Lowest level of a hexomino with repulsive and attractive walls

A · · ·
B · · ·
C D E F

In the union of these 6 unit squares, a particle has the energy ∫|∇ψ|² + ∮αψ², so that ∂ψ/∂n + αψ = 0 on the boundary. Here α = −2 along the right of AB; and α = 0.5 on every other wall. Bound the lowest eigenvalue λ, in the continuum, and decide its sign. Also bound s = ∫ψ² over the wall with α = −2, for the normalized ground state.

Bounds are rounded outwards (lower ones down, upper ones up). Gaps and the bounds on s come from the printed numbers.

A constant ψ gives λ ≤ (0.5×12 − 2×2)/6 = 1/3. Along a straight run of squares, the energy per unit probability is at least the lowest level of an interval with the same length and end coefficients.

direction | runs | length | α at the ends | level ≥
along x | A, B | 1 | −2, 0.5 | −4.168
along x | CDEF | 4 | 0.5, 0.5 | 0.185
along y | ABC | 3 | 0.5, 0.5 | 0.264
along y | D, E, F | 1 | 0.5, 0.5 | 0.921

No square's two runs are cheaper than A's, so slicing gives λ ≥ −3.904.

From above, try a piecewise bilinear ψ with these corner values:

 3 16  ·  ·  ·
 3 17  ·  ·  ·
 2  3  0  0  0
 1  0  0  0  0

Summed over A to F, ∫|∇ψ|² = (1096 + 844 + 28 + 36 + 0 + 0)/6 = 334 and ∫ψ² = (3970 + 1786 + 94 + 36 + 0 + 0)/36 = 327/2. The integral of ψ² is 1166/3 where α = −2 and 376/3 where α = 0.5. So λ ≤ −2284/981 ≤ −2.328.

Hersch's method gives each shared edge its own number p, and adds p∫ψ² over that edge to the energy on one side and −p∫ψ² on the other, which changes nothing in total. Each square then separates into intervals with these Robin coefficients at their ends (α at walls), and λ is at least the lowest square's level. The table gives each interval's two coefficients and its ground state, with rounded constants and coordinates measured within the square, and adds up the exact levels, each rounded down.

square | x ends: ground state | y ends: ground state | level ≥
A | (0.5, −2): cosh(2.04x + 0.25) | (0.3, 0.5): cos(0.861y − 0.34) | −4.168 + 0.741 = −3.427
B | (0.5, −2): cosh(2.04x + 0.25) | (2.2, −0.3): sin(0.862y + 0.37) | −4.168 + 0.743 = −3.425
C | (0.5, 2): cos(1.34x − 0.36) | (0.5, −2.2): cosh(2.23y + 0.23) | 1.791 − 4.984 = −3.193
D | (−2, 2): exp(−2x) | (0.5, 0.5): cos(0.960y − 0.48) | −4.000 + 0.921 = −3.079
E | (−2, 2): exp(−2x) | (0.5, 0.5): cos(0.960y − 0.48) | −4.000 + 0.921 = −3.079
F | (−2, 0.5): cosh(2.04(1−x) + 0.25) | (0.5, 0.5): cos(0.960y − 0.48) | −4.168 + 0.921 = −3.247

Hence λ ≥ −3.427, set by A. Subdividing tightens this. Each row below uses the optimal p on its grid for the lower bound, and Rayleigh–Ritz with piecewise biquadratic functions for the upper one. The best trial state's kinetic energy is 3.86. Graded parts grow as 1:3:5:… from both ends.

parts per side | numbers p | functions | lower | upper | gap/kinetic energy | time
1 | 5 | 39 | −3.420 | −3.274 | 3.8% | 7 ms
2 equal | 34 | 125 | −3.386 | −3.338 | 1.2% | 10 ms
4 graded | 164 | 441 | −3.364 | −3.351 | 0.34% | 30 ms
8 graded | 712 | 1649 | −3.3565 | −3.3534 | 0.080% | 80 ms
16 graded | 2960 | 6369 | −3.35455 | −3.35378 | 0.020% | 0.3 s

The attraction pulls λ below zero, which the bilinear trial state is the first to prove.

If α = −2 is changed to β, the old ground state shows that the new level is at most −3.35378 + (β + 2)s.

β | lower | upper | hence
−3 | −8.1839 | −8.1823 | s ≤ 4.84
−2.2 | −4.1541 | −4.1526 | s ≤ 4.01
−1.8 | −2.6368 | −2.6354 | s ≥ 3.58
−1 | −0.50591 | −0.50497 | s ≥ 2.84

The best biquadratic trial state has s = 3.79.